Free energy of the spin-½ transverse-field Ising ferromagnet on the triangular lattice at T = 3

The infinite triangular lattice has a site at each integer (x,y). Bonds join sites that differ by (1,0), (0,1) or (1,−1). Each site has Pauli matrices X, Y, Z, and H is the sum of −XᵢXⱼ over bonds and −2 Zᵢ over sites. Bound f = −T ln tr e^(−H/T) per site.

Bounds are rounded outwards (lower ones down, upper ones up). Gaps and their scale Δ come from the printed numbers, and Δ is rounded up.

Cover the lattice with copies of a tile of N sites. The product of their Gibbs states gives Nf ≤ −T ln tr e^(−H_tile/T) + ⟨cut bonds⟩ (Gibbs–Bogoliubov). For a lower bound, put bonds related by H's symmetries in one class, and divide each coupling in the tile by the share of its class that the tiles keep. H is then the mean of that tiling's symmetric images, and as f is concave in H, Nf is at least the scaled tile's free energy.

The tile 1 = (0,−1), 2 = (0,0), repeated by (1,0) and (0,2), has these levels.
even number of ↓: on ↑↑, ↓↓, [−4, −1; −1, 4] gives −√17, √17
odd number of ↓: on ↑↓, ↓↑, [0, −1; −1, 0] gives −1, 1
The trace is e^(1.37437) + e^(1/3) + e^(−1/3) + e^(−1.3744) ≈ 6.3177, and the cut bonds average zero, so f ≤ −2.7650. Scaling 1–2 by 6 makes the trace e^(2.4037) + e^(2) + e^(−2) + e^(−2.40) ≈ 18.679, so f ≥ −4.3911.

The tile 1 = (0,0), 2 = (1,0), 3 = (0,1), repeated by (3,0) and (1,1), has these levels.
even number of ↓: on ↑↑↑, ↑↓↓, ↓↑↓, ↓↓↑, [−6, −1, −1, −1; −1, 2, −1, −1; −1, −1, 2, −1; −1, −1, −1, 2] gives −3 − 2√3, −3 + 2√3, 3 (×2)
odd number of ↓: on ↑↑↓, ↑↓↑, ↓↑↑, ↓↓↓, [−2, −1, −1, −1; −1, −2, −1, −1; −1, −1, −2, −1; −1, −1, −1, 6] gives 1 − 2√7, −1 (×2), 1 + 2√7
The trace is e^(2.15470) + e^(1.4305) + 2e^(1/3) + e^(−0.1547) + 2e^(−1) + e^(−2.097) ≈ 17.313, so f ≤ −2.8514. Scaling 1–2, 1–3, 2–3 by 3 makes the trace e^(3.43) + e^(3.24) + e^(−0.10) + 2e^(−1/3) + 2e^(−5/3) + e^(−2.57) ≈ 59.20, so f ≥ −4.0810.

The tile 1 = (0,−1), 2 = (1,−1), 3 = (−1,0), 4 = (0,0), repeated by (2,0) and (0,2), has these levels.
even number of ↓: the characteristic polynomial has the factor E⁴ − 2E³ − 76E² + 178E − 5, and the levels are −8.857, −3, −1, 0.028, 1 (×2), 2.338, 8.490
odd number of ↓: the characteristic polynomial has the factor E⁴ + 2E³ − 48E² − 34E + 271, and the levels are −7.259, −√17, −3, −2.838, 2.249, √17, 5, 5.848
With them unrounded, the trace is e^(2.95) + e^(2.42) + e^(1.37) + 2e^(1) + e^(0.95) + … ≈ 47.75, so f ≤ −2.8994. Scaling 1–2, 1–3, 1–4, 2–4, 3–4 by 12/5 makes the trace e^(4.516) + e^(4.417) + e^(1.59) + e^(1.55) + e^(0.95) + … ≈ 193.31, so f ≥ −3.9483.

These are the bounds from the most compact tiles found, with times that leave out that search.
N | bonds kept | f ≥ | f ≤ | time
2 | 1 of 6 | −4.3911 | −2.7650 | <0.01 s
3 | 3 of 9 | −4.0810 | −2.8514 | <0.01 s
4 | 5 of 12 | −3.9483 | −2.8994 | 0.01 s
5 | 7 of 15 | −3.8742 | −2.9294 | <0.01 s
6 | 9 of 18 | −3.8251 | −2.9496 | 0.01 s
7 | 12 of 21 | −3.7615 | −3.0010 | 0.02 s
8 | 14 of 24 | −3.7452 | −3.0085 | 0.03 s
9 | 16 of 27 | −3.7328 | −3.0144 | 0.1 s
10 | 19 of 30 | −3.6939 | −3.0449 | 0.5 s

Now order the sites by y, then x. Give each a shield, a few earlier sites, and let h be its bonds to earlier sites plus its field. By strong subadditivity, f is at least the mean over sites of ⟨h⟩ − T[S(site and shield) − S(shield)]. Each term alone is at least −T ln λmax(R), where R is e^(−h/T) traced over the site.
(0,0) has the earlier neighbours (−1,0), (1,−1), (0,−1), and R has eigenvalues 2.582 (×6), 3.627 (×2). Its shield then grows by (2,−1), (3,−1).
So −3 ln(3.627) gives f ≥ −3.87. The Markov entropy decomposition instead minimizes that mean over density matrices that agree wherever their images under H's symmetries overlap, with shields grown to k sites. Its gap to the best tiling's f ≤ −3.0449 is given relative to Δ = 1.40, the most that the best lower bound lets f lie below −T ln 2.
k | unknown averages | f ≥ | gap/Δ | time
3 | 27 | −3.5538 | 36% | 0.07 s
4 | 198 | −3.4858 | 31% | 0.4 s
5 | 904 | −3.4742 | 31% | 9 s

These are some uncertified averages in the density matrices that attain those bounds, with a dash where none of them holds the sites.
average | k = 3 | k = 4 | k = 5
⟨XX⟩ on (0,0), (1,0) | 0.660 | 0.680 | 0.686
⟨Z⟩ on (0,0) | 0.369 | 0.371 | 0.364
⟨XX⟩ on (0,0), (2,−1) | 0.869 | 0.685 | 0.679
⟨XX⟩ on (−1,0), (2,−1) | – | 0.785 | 0.683
⟨XX⟩ on (0,−1), (2,−1) | – | 0.794 | 0.858

With translations as the only lattice symmetry, k = 4 gives −3.4933. For comparison, the high-temperature series −T ln 2 − (7/2)T⁻¹ − 2T⁻² + (31/12)T⁻³ is no bound. It is set beside the bounds on f here.
T | k = 4 ≥ | tiles ≤ | series
12 | −8.631 | −8.568 | −8.622
6 | −4.824 | −4.662 | −4.786
3 | −3.486 | −3.044 | −3.373
3/2 | −3.338 | −2.603 | −3.497
3/4 | −3.337 | −2.524 | −2.619